A lower bound worked in full for AsS₂, (5e, 4o)

The model geometry is C2v, with these bond lengths in Å: each As–S 2.05. Angle: S1–As–S2 127°. H is the Coulomb Hamiltonian of 5 electrons in the 4 natural orbitals of a ²A₁ CASSCF/cc-pVDZ solution, with 30 inner orbitals (14 a₁, 2 a₂, 4 b₁, 10 b₂) kept full.

Orbitals (C2v labels; main atomic weights):
1 (b₁): π(As–S); S 3p 55%, As 4p 44%
2 (a₂): nonbonding π; S 3p 98%
3 (a₁): in-plane π*(As–S); S 3p 55%, As 4p 29%
4 (b₁): π*(As–S); As 4p 55%, S 3p 44%

With E_pq = Σ_σ a†_pσ a_qσ, and leaving out the constant energy of the nuclei and inner orbitals, H = Σ h_pq E_pq + ½ Σ (pq|rs)(E_pq E_rs − δ_qr E_ps). The integrals below, rounded to whole millihartrees (mEh), define this finite model, whose lower bounds say nothing about the continuum. Those not related to them by permutation symmetry are zero.
h₁₁ = −1462, h₂₂ = −1368, h₃₃ = −1388, h₄₄ = −1252, h₁₄ = −22
(11|11) = 294, (22|22) = 302, (33|33) = 309, (44|44) = 303, (11|22) = 277, (11|33) = 266, (11|44) = 293, (22|33) = 250, (22|44) = 275, (33|44) = 275
(12|12) = 102, (13|13) = 10, (14|14) = 66, (23|23) = 7, (24|24) = 75, (34|34) = 15
(11|14) = 14, (12|24) = −80, (13|34) = 4, (14|22) = −37, (14|33) = 17, (14|44) = 17

Enclose its lowest doublet energy E by a trial state and a certificate short enough to check.

Energy bounds are rounded outwards (lower ones down, upper ones up), and floors on eigenvalues and the certificate's constant are rounded down. Gaps come from the printed energies.

The determinant Φ with occupations |2210⟩ has E₀ = 2h₁₁ + 2h₂₂ + h₃₃ + (11|11) + (22|22) + 4(11|22) + 2(11|33) + 2(22|33) − 2(12|12) − (13|13) − (23|23) = −4533. These orthogonal functions have its spin:
E₄₂²Φ/2, with coupling to Φ (24|24) = 75, lies −2h₂₂ + 2h₄₄ − (22|22) + (44|44) − 4(11|22) + 4(11|44) − 2(22|33) + 2(33|44) + 2(12|12) − 2(14|14) + (23|23) − (34|34) = 411 above it
E₄₁²Φ/2, with coupling to Φ (14|14) = 66, lies −2h₁₁ + 2h₄₄ − (11|11) + (44|44) − 4(11|22) − 2(11|33) + 4(22|44) + 2(33|44) + 2(12|12) + (13|13) − 2(24|24) − (34|34) = 488 above it
On Φ and these, H − E₀ has the lower triangle [0; 75, 411; 66, 102, 488]. The coefficients 1, −0.15, −0.1 give E ≤ −4533 − 18.5125/1.0325 ≤ −4550.92. Full CI, which is numerically exact, gives E ≤ −4551.064, so the correlation energy E₀ − E is 18.064 mEh.

On 5 electrons, H is a sum over pairs of K = (h + h′)/4 + v, where h and h′ act on the pair's two electrons and v is their repulsion. A doublet has on average 4 singlet and 6 triplet pairs. Each costs at least K's lowest eigenvalue for its spin (the D condition). The normalized pair 11 has 2×(−1462)/4 + 294 = −437.0, and 12 has (−1462 − 1368)/4 + 277 ± 102. Here are K's blocks, as rounded lower triangles, each with a floor on its eigenvalues that was proved by exact elimination.
Singlet 11, 14, 22, 33, 44: [−437.0; 12.0, −319.5; 102.0, −113.1, −382.0; 10.0, 5.7, 7.0, −385.0; 66.0, 16.3, 75.0, 15.0, −323.0] ≥ −547.0
Singlet 12, 24: [−328.5; −122.5, −305.0] ≥ −439.9
Singlet 13, 34: [−436.5; 15.5, −370.0] ≥ −440.0
Singlet 23: −432.0
Triplet 12, 24: [−532.5; −37.5, −455.0] ≥ −547.7
Triplet 13, 34: [−456.5; −7.5, −400.0] ≥ −457.5
Triplet 14: −451.5
Triplet 23: −446.0
So E ≥ −4×547.0 − 6×547.7 = −5474.2, a gap of 5110% of the correlation energy.

Holes give the Q condition. The full shell has the Fock elements F₁₁ = −1462 + 294 + 2×277 − 102 + 2×266 − 10 + 2×293 − 66 = 326, F₂₂ = −1368 + 302 + 2×277 − 102 + 2×250 − 7 + 2×275 − 75 = 354, F₃₃ = −1388 + 309 + 2×266 − 10 + 2×250 − 7 + 2×275 − 15 = 471, F₄₄ = −1252 + 303 + 2×293 − 66 + 2×275 − 75 + 2×275 − 15 = 581 and F₁₄ = 45, and the energy tr(h + F) = −3738. Its 3 holes have −F for h and the same repulsion, and form 1.5 singlet and 1.5 triplet pairs.
Singlet 11, 14, 22, 33, 44: [−32.0; −12.0, −94.5; 102.0, −113.1, −52.0; 10.0, 5.7, 7.0, −162.0; 66.0, −7.8, 75.0, 15.0, −278.0] ≥ −308.9
Singlet 12, 24: [39.0; −139.5, −117.5] ≥ −199.2
Singlet 13, 34: [−122.5; −1.5, −236.0] ≥ −236.1
Singlet 23: −155.5
Triplet 12, 24: [−165.0; −20.5, −267.5] ≥ −271.5
Triplet 13, 34: [−142.5; 9.5, −266.0] ≥ −266.8
Triplet 14: −226.5
Triplet 23: −169.5
So E ≥ −3738 − 1.5×308.9 − 1.5×271.5 = −4608.6, a gap of 319%.

Subtracting squares first does better. Let γ_pq = ⟨E_pq⟩ and Γ_pq,rs = Σ_στ ⟨a†_pσ a†_qτ a_sτ a_rσ⟩ = Γ_qp,sr = Γ_rs,pq in a real state, so that ⟨H⟩ = Σ h_pq γ_pq + ½ Σ (pr|qs) Γ_pq,rs. ‖B‖² is ⟨B†B⟩ summed over any spin components, P†_pq = a†_p↑a†_q↓ + a†_q↑a†_p↓ (one term if p = q), T†_pq creates a normalized triplet pair, and σ_pq = a†_p σ a_q with Pauli's matrices.
s₁ = ‖E₂₄ − 0.67E₂₁ − 0.49E₁₂ + 0.2E₄₂‖² = 0.4489γ₁₁ + 0.2801γ₂₂ + γ₄₄ − 1.34γ₁₄ + 0.689Γ₁₂,₂₁ + 1.04Γ₂₄,₄₂ + 0.6566Γ₁₁,₂₂ − 1.536Γ₁₂,₂₄ − 1.248Γ₁₄,₂₂ + 0.4Γ₂₂,₄₄
s₂ = ‖σ₁₁ − 0.23σ₄₄‖² = 3γ₁₁ + 0.1587γ₄₄ − 3Γ₁₁,₁₁ + 0.46Γ₁₄,₁₄ + 0.92Γ₁₄,₄₁ − 0.1587Γ₄₄,₄₄
s₃ = ‖P†₁₁ + 0.47P†₂₂ + 0.22P†₄₄ + 0.1P†₃₃‖² = 1.2793 − γ₁₁ − 0.2209γ₂₂ − 0.01γ₃₃ − 0.0484γ₄₄ + 0.5Γ₁₁,₁₁ + 0.11045Γ₂₂,₂₂ + 0.005Γ₃₃,₃₃ + 0.0242Γ₄₄,₄₄ + 0.47Γ₁₁,₂₂ + 0.1Γ₁₁,₃₃ + 0.22Γ₁₁,₄₄ + 0.047Γ₂₂,₃₃ + 0.1034Γ₂₂,₄₄ + 0.022Γ₃₃,₄₄
s₄ = ‖P†₁₂ − 0.74P†₂₄‖² = 3.0952 − γ₁₁ − 1.5476γ₂₂ − 0.5476γ₄₄ + 1.48γ₁₄ + Γ₁₂,₁₂ + Γ₁₂,₂₁ + 0.5476Γ₂₄,₂₄ + 0.5476Γ₂₄,₄₂ − 1.48Γ₁₂,₂₄ − 1.48Γ₁₂,₄₂
s₅ = ‖P†₁₄ − 0.96P†₂₂ − 0.47P†₁₁ − 0.2P†₄₄‖² = 3.1825 − 1.2209γ₁₁ − 0.9216γ₂₂ − 1.04γ₄₄ + 1.34γ₁₄ + 0.11045Γ₁₁,₁₁ + Γ₁₄,₁₄ + Γ₁₄,₄₁ + 0.4608Γ₂₂,₂₂ + 0.02Γ₄₄,₄₄ − 0.94Γ₁₁,₁₄ + 0.4512Γ₁₁,₂₂ + 0.094Γ₁₁,₄₄ − 1.92Γ₁₄,₂₂ − 0.4Γ₁₄,₄₄ + 0.192Γ₂₂,₄₄
s₆ = ‖P†₁₁ + 0.53P†₁₄ + 0.17P†₄₄ + 0.03P†₂₂‖² = 1.5916 − 1.2809γ₁₁ − 0.0009γ₂₂ − 0.3098γ₄₄ − 1.2402γ₁₄ + 0.5Γ₁₁,₁₁ + 0.2809Γ₁₄,₁₄ + 0.2809Γ₁₄,₄₁ + 0.00045Γ₂₂,₂₂ + 0.01445Γ₄₄,₄₄ + 1.06Γ₁₁,₁₄ + 0.03Γ₁₁,₂₂ + 0.17Γ₁₁,₄₄ + 0.0318Γ₁₄,₂₂ + 0.1802Γ₁₄,₄₄ + 0.0051Γ₂₂,₄₄
s₇ = ‖σ₄₄ + 0.23σ₁₁‖² = 0.1587γ₁₁ + 3γ₄₄ − 0.1587Γ₁₁,₁₁ − 0.46Γ₁₄,₁₄ − 0.92Γ₁₄,₄₁ − 3Γ₄₄,₄₄
s₈ = ‖T†₁₃ + 0.09T†₃₄‖² = 3.0243 − 1.5γ₁₁ − 1.51215γ₃₃ − 0.01215γ₄₄ + 0.27γ₁₄ + 0.5Γ₁₃,₁₃ − 0.5Γ₁₃,₃₁ + 0.00405Γ₃₄,₃₄ − 0.00405Γ₃₄,₄₃ + 0.09Γ₁₃,₃₄ − 0.09Γ₁₃,₄₃
s₉ = ‖P†₁₃ + 0.2P†₃₄‖² = 2.08 − γ₁₁ − 1.04γ₃₃ − 0.04γ₄₄ − 0.4γ₁₄ + Γ₁₃,₁₃ + Γ₁₃,₃₁ + 0.04Γ₃₄,₃₄ + 0.04Γ₃₄,₄₃ + 0.4Γ₁₃,₃₄ + 0.4Γ₁₃,₄₃
s₁₀ = ‖P†₃₃ + 0.31P†₂₂ − 0.24P†₁₁ + 0.02P†₄₄‖² = 1.1541 − 0.0576γ₁₁ − 0.0961γ₂₂ − γ₃₃ − 0.0004γ₄₄ + 0.0288Γ₁₁,₁₁ + 0.04805Γ₂₂,₂₂ + 0.5Γ₃₃,₃₃ + 0.0002Γ₄₄,₄₄ − 0.0744Γ₁₁,₂₂ − 0.24Γ₁₁,₃₃ − 0.0048Γ₁₁,₄₄ + 0.31Γ₂₂,₃₃ + 0.0062Γ₂₂,₄₄ + 0.02Γ₃₃,₄₄

In ⟨H⟩ − 37s₁ − 11.1s₂ − 92s₃ − 70.1s₄ − 62s₅ − 51s₆ − 30.6s₇ − 16.8s₈ − 12s₉ − 3s₁₀, these coefficients change:
constant: −1.2793×92 − 3.0952×70.1 − 3.1825×62 − 1.5916×51 − 3.0243×16.8 − 2.08×12 − 1.1541×3 ≥ −692.39
γ₁₁: −1462 − 0.4489×37 − 3×11.1 + 92 + 70.1 + 1.2209×62 + 1.2809×51 − 0.1587×30.6 + 1.5×16.8 + 12 + 0.0576×3 ≈ −1176.27
γ₂₂: −1368 − 0.2801×37 + 0.2209×92 + 1.5476×70.1 + 0.9216×62 + 0.0009×51 + 0.0961×3 ≈ −1192.08
γ₃₃: −1388 + 0.01×92 + 1.51215×16.8 + 1.04×12 + 3 ≈ −1346.2
γ₄₄: −1252 − 37 − 0.1587×11.1 + 0.0484×92 + 0.5476×70.1 + 1.04×62 + 0.3098×51 − 3×30.6 + 0.01215×16.8 + 0.04×12 + 0.0004×3 ≈ −1258.76
γ₁₄: −44 + 1.34×37 − 1.48×70.1 − 1.34×62 + 1.2402×51 − 0.27×16.8 + 0.4×12 ≈ −117.73
Γ₁₁,₁₁: 147 + 3×11.1 − 0.5×92 − 0.11045×62 − 0.5×51 + 0.1587×30.6 − 0.0288×3 ≈ 106.72
Γ₁₂,₁₂: 277 − 70.1 = 206.9
Γ₁₂,₂₁: 102 − 0.689×37 − 70.1 ≈ 6.41
Γ₁₃,₁₃: 266 − 0.5×16.8 − 12 = 245.6
Γ₁₃,₃₁: 10 + 0.5×16.8 − 12 = 6.4
Γ₁₄,₁₄: 293 − 0.46×11.1 − 62 − 0.2809×51 + 0.46×30.6 ≈ 225.64
Γ₁₄,₄₁: 66 − 0.92×11.1 − 62 − 0.2809×51 + 0.92×30.6 ≈ 7.61
Γ₂₂,₂₂: 151 − 0.11045×92 − 0.4608×62 − 0.00045×51 − 0.04805×3 ≈ 112.1
Γ₂₄,₂₄: 275 − 0.5476×70.1 ≈ 236.61
Γ₂₄,₄₂: 75 − 1.04×37 − 0.5476×70.1 ≈ −1.87
Γ₃₃,₃₃: 154.5 − 0.005×92 − 0.5×3 = 152.54
Γ₃₄,₃₄: 275 − 0.00405×16.8 − 0.04×12 ≈ 274.45
Γ₃₄,₄₃: 15 + 0.00405×16.8 − 0.04×12 ≈ 14.59
Γ₄₄,₄₄: 151.5 + 0.1587×11.1 − 0.0242×92 − 0.02×62 − 0.01445×51 + 3×30.6 − 0.0002×3 ≈ 240.86
Γ₁₁,₁₄: 28 + 0.94×62 − 1.06×51 = 32.22
Γ₁₁,₂₂: 102 − 0.6566×37 − 0.47×92 − 0.4512×62 − 0.03×51 + 0.0744×3 ≈ 5.18
Γ₁₁,₃₃: 10 − 0.1×92 + 0.24×3 = 1.52
Γ₁₁,₄₄: 66 − 0.22×92 − 0.094×62 − 0.17×51 + 0.0048×3 ≈ 31.28
Γ₁₂,₂₄: −160 + 1.536×37 + 1.48×70.1 = 0.58
Γ₁₂,₄₂: −74 + 1.48×70.1 ≈ 29.75
Γ₁₃,₃₄: 8 − 0.09×16.8 − 0.4×12 ≈ 1.69
Γ₁₃,₄₃: 34 + 0.09×16.8 − 0.4×12 ≈ 30.71
Γ₁₄,₂₂: −160 + 1.248×37 + 1.92×62 − 0.0318×51 ≈ 3.59
Γ₁₄,₄₄: 34 + 0.4×62 − 0.1802×51 ≈ 49.61
Γ₂₂,₃₃: 7 − 0.047×92 − 0.31×3 ≈ 1.75
Γ₂₂,₄₄: 75 − 0.4×37 − 0.1034×92 − 0.192×62 − 0.0051×51 − 0.0062×3 ≈ 38.5
Γ₃₃,₄₄: 15 − 0.022×92 − 0.02×3 ≈ 12.92
Sharing each, unrounded, among its equal moments gives new integrals, and a new K.
Singlet 11, 14, 22, 33, 44: [−374.69; 1.97, −375.50; 5.18, 2.54, −371.84; 1.52, 5.66, 1.75, −368.02; 31.28, 14.27, 38.50, 12.92, −147.66] ≥ −379.05
Singlet 12, 24: [−378.78; 0.45, −377.96] ≥ −378.98
Singlet 13, 34: [−378.62; 1.48, −362.20] ≥ −378.76
Singlet 23: at least −377.57
Triplet 12, 24: [−391.59; 0.13, −374.23] ≥ −391.60
Triplet 13, 34: [−391.42; 0.20, −391.37] ≥ −391.61
Triplet 14: at least −390.73
Triplet 23: at least −391.57
So E ≥ −692.39 − 4×379.05 − 6×391.61 = −4558.25, a gap of 40%, and with the short trial state −4558.25 ≤ E ≤ −4550.92.

What each square buys, with the weights optimized afresh each time:
square | E ≥ with those up to it | E ≥ with all but it
s₁ | −4927 | −4633.9
s₂ | −4833 | −4622.8
s₃ | −4781 | −4655.6
s₄ | −4711.1 | −4709.0
s₅ | −4664.0 | −4654.6
s₆ | −4620.9 | −4616.4
s₇ | −4586.3 | −4590.7
s₈ | −4571.8 | −4580.9
s₉ | −4557.7 | −4571.8
s₁₀ | −4556.4 | −4557.7

A semidefinite program over all squares of aa, a†a† and a†a (DQG) certifies −4552.743 (a gap of 9.3%, in 0.02 s). Adding T1 and T2′, the sums of two squares of cubic operators whose three-electron terms cancel, gives −4551.065 (exact but for rounding).